Casimir bounds for Mn₇ as a pair of butterflies sharing a body site

Sites 1, 3, 4, 6, 7 are Mn⁴⁺ (s = 3/2); sites 2, 5 are Mn³⁺ (s = 2). H = Σ J Sᵢ·Sⱼ over 10 bonds (model values, cm⁻¹):
J = 60 on 2–6, 2–7
J = 40 on 1–5, 2–4
J = 30 on 1–2, 1–4, 2–3
J = 10 on 2–5, 3–6, 3–7
Bound E₀, the lowest of its 25,600 energies, by splitting H into solvable pieces.

Bounds are rounded outwards (lower ones down, upper ones up). Gaps, the slack and its shares come from the printed numbers.

If H is a sum of pieces, E₀ is at least the sum of their lowest eigenvalues. S(A) sums the spins on the sites A, so S(A)² = Σ s(s+1) + 2Σ Sᵢ·Sⱼ. Two such spins of sizes a and b, coupled to c (written a ⊗ b → c), have S(A)·S(B) = [c(c+1) − a(a+1) − b(b+1)]/2. Images are under (6 7).

Minimizing each bond, E₀ ≥ −2×30×(3/2)×(2 + 1) − 30×(3/2)×(3/2 + 1) − 2×40×(3/2)×(2 + 1) − 10×2×(2 + 1) − 2×60×(3/2)×(2 + 1) − 2×10×(3/2)×(3/2 + 1) = −1417.5. That would need S₂·S(1,3…7) = −5×4.5 − 6 = −28.5, below its minimum −21.

A star is a site with some of its neighbours. A linear program shares the couplings among stars:
  30 S₂·S(3,4,6,7) ≥ −30×2×(6 + 1) = −420
  30 S₁·S(2,4,5) ≥ −30×(3/2)×(11/2 + 1) = −292.5
  10 S₂·S(4,6,7) ≥ −10×2×(9/2 + 1) = −110
  10 S₂·S(5,6,7) ≥ −10×2×(5 + 1) = −120
  10 S₆·S(2,3) ≥ −10×(3/2)×(7/2 + 1) = −67.5; likewise S₇·S(2,3)
  10 S₁·S₅ ≥ −10×(3/2)×(2 + 1) = −45
Pairs in several pieces get their full J: 30 + 10 = 40 on 1–5, 2–4; 30 + 3×10 = 60 on 2–6 (and pairs equivalent by symmetry). So E₀ ≥ −420 − 292.5 − 110 − 120 − 2×67.5 − 45 = −1122.5. No weights do better: ⟨Sᵢ·Sⱼ⟩ = −3 on 1–2, 2–3, 2–4; −2.25 on 1–4; −4.5 on 1–5; −4 on 2–5, 2–6, 2–7; −2.75 on 3–6, 3–7 obeys all such inequalities at this energy. But it makes S(1,2,5)² = 15.75 + 2×(−3 − 4.5 − 4) = −7.25, below its minimum 0.75.

Adding triangles:
  10 S₂·S(3,4,6,7) ≥ −10×2×(6 + 1) = −140
  10 S₂·S(4,6,7) ≥ −10×2×(9/2 + 1) = −110
  10 S₁·S(4,5) ≥ −10×(3/2)×(7/2 + 1) = −67.5
  10 S(1,2,4)² ≥ 0
  5 S(1,2,5)² ≥ 5×(1/2)×(3/2) = 3.75
  30 S₂·S(6,7) ≥ −30×2×(3 + 1) = −240
  5 S(2,3,6)² ≥ 0; likewise S(2,3,7)²
  20 S₁·S₅ ≥ −20×(3/2)×(2 + 1) = −90
Pairs in several pieces get their full J: 20 + 10 = 30 on 1–2, 1–4; 20 + 2×10 = 40 on 1–5, 2–4; 3×10 = 30 on 2–3; 30 + 3×10 = 60 on 2–6 (and pairs equivalent by symmetry). Subtract the squares' s(s+1) terms, 30×6 + 45×3.75 = 348.75. So E₀ ≥ −140 − 110 − 67.5 + 3.75 − 240 − 90 − 348.75 = −992.5. Bicliques such as S(1,2)·S(4,5) gain nothing.

S(A)², S(B)² and S(A)·S(B) commute, so mixed pieces are solvable too, bonded or not:
  −2 S(1,5)·S(2,6,7) + 6 S(1,5)² + 0.5 S(2,6,7)² is least at 1/2 ⊗ 1 → 3/2: −2×0.5 + 6×0.75 + 0.5×2 = 4.5
  4 S₂·S(1,4,6,7) + S(1,4,6,7)² is least at 2 ⊗ 4 → 2: 4×(−10) + 20 = −20
  28 S₁·S(2,4,5) + 6 S(2,4,5)² is least at 3/2 ⊗ 7/2 → 2: 28×(−6.75) + 6×15.75 = −94.5
  30 S₂·S(3,6,7) + 5 S(3,6,7)² is least at 2 ⊗ 9/2 → 5/2: 30×(−11) + 5×24.75 = −206.25
  24 S₂·S(4,6,7) + 1.5 S(4,6,7)² is least at 2 ⊗ 9/2 → 5/2: 24×(−11) + 1.5×24.75 = −226.875
  S₂·S(6,7) − 8 S(6,7)² is least at 2 ⊗ 3 → 1: (−8) − 8×12 = −104
  −5 S₄·S(5,6) + S(5,6)² is least at 3/2 ⊗ 7/2 → 5: −5×5.25 + 15.75 = −10.5 [2 images]
  −2 S₄·S₅ ≥ −2×(3/2)×2 = −6
Pairs in several pieces get their full J: 28 + 4 − 2 = 30 on 1–2; 28 + 2 = 30 on 1–4; 28 + 12 = 40 on 1–5; 2 − 2 = 0 on 1–6, 5–6; 24 + 12 + 4 = 40 on 2–4; 12 − 2 = 10 on 2–5; 30 + 24 + 4 + 2×1 = 60 on 2–6; 12 − 2 − 2×5 = 0 on 4–5; 3 + 2 − 5 = 0 on 4–6; 10 + 3 + 2 + 1 − 16 = 0 on 6–7 (and pairs equivalent by symmetry). Subtract the squares' s(s+1) terms, 22.5×3.75 + 20.5×6 = 207.375. So E₀ ≥ 4.5 − 20 − 94.5 − 206.25 − 226.875 − 104 − 2×10.5 − 6 − 207.375 = −881.5.

Any state's mean energy bounds E₀ from above. A collinear state with 3…7 down frustrates 1–2, 3–6, 3–7 and gives −2×180 − 2×120 − 90 − 67.5 − 40 + 2×22.5 + 90 = −662.5. In a coupled state Sᵢ acts as gᵢS(A) (projection theorem), with g = 1 at first. Joining A to B adds the energy K times the product S(A)·S(B), where K = Σ J gᵢgⱼ over the bonds between them:
  Align S(3,4,6,7) to 6: g = 1/4, inner bonds 2×10×2.25 = 45.
  S₁ with S₅, 3/2 ⊗ 2 → 1/2: product (0.75 − 3.75 − 6)/2 = −4.5, K = 40, energy −180; g scales by (3.75 − 4.5)/0.75 = −1 and 2.
  S₂ with S(3,4,6,7), 2 ⊗ 6 → 4: product (20 − 6 − 42)/2 = −14, K = 30×(1/4) + 40×(1/4) + 2×60×(1/4) = 47.5, energy −665; g scales by (6 − 14)/20 = −2/5 and 7/5.
  S(1,5) with S(2,3,4,6,7), 1/2 ⊗ 4 → 9/2: product (24.75 − 0.75 − 20)/2 = 2, K = 30×(−1)×(−2/5) + 30×(−1)×(7/20) + 10×(−2/5)×2 = −6.5, energy −13.
So E₀ ≤ 45 − 180 − 665 − 13 = −813, with S = 9/2.

method | certified E₀ | relative gap to −836.62
10 bonds | ≥ −1417.50 | 69%
+ 69 stars | ≥ −1122.50 | 34%
+ 4 triangles | ≥ −992.50 | 19%
+ 2 bicliques | ≥ −992.50 | 19%
9 pieces as above | ≥ −881.50 | 5.4%
best mixed pieces found (0.1 s) | ≥ −871.11 | 4.1%
SDP, ⟨O†O⟩ ≥ 0 for O linear in the spins (16 moments, <0.1 s) | ≥ −1057.35 | 26%
SDP, O quadratic (167 moments, <0.1 s) | ≥ −839.40 | 0.33%
collinear | ≤ −662.50 | 21%
coupled | ≤ −813.00 | 2.8%
diagonalization (blocks ≤ 560, 0.2 s) | −836.63 to −836.62 | 0

Uncertified ⟨Sᵢ·Sⱼ⟩, averaged over images, in the ground state (coupled state in brackets): 0.95 (0.80) on 1–2, −1.92 (−0.70) on 1–4, −4.30 (−4.50) on 1–5, −3.07 (−3.50) on 2–3, −2.97 (−3.50) on 2–4, −1.86 (−1.60) on 2–5, −3.75 (−3.50) on 2–6, 2.18 (2.25) on 3–6. The last split's slack, −836.62 + 881.5 = 44.88, divides among its pieces by how far their means in that state (from unrounded correlations) exceed their minima:
piece | mean | minimum | share with images
28 S₁·S(2,4,5) + 6 S(2,4,5)² | −81 | −94.5 | 30%
30 S₂·S(3,6,7) + 5 S(3,6,7)² | −194.6 | −206.25 | 26%
24 S₂·S(4,6,7) + 1.5 S(4,6,7)² | −215.4 | −226.875 | 26%
4 S₂·S(1,4,6,7) + S(1,4,6,7)² | −17.2 | −20 | 6%
−2 S(1,5)·S(2,6,7) + 6 S(1,5)² + 0.5 S(2,6,7)² | 7.0 | 4.5 | 6%
−5 S₄·S(5,6) + S(5,6)² | −9.80 | −10.5 | 3%
−2 S₄·S₅ | −5.02 | −6 | 2%
S₂·S(6,7) − 8 S(6,7)² | −103.49 | −104 | 1%

Diagonalization finds S = 9/2 for the ground state. It puts other total spins, led by 7/2, above −817.10, so at least 19.52 cm⁻¹ higher.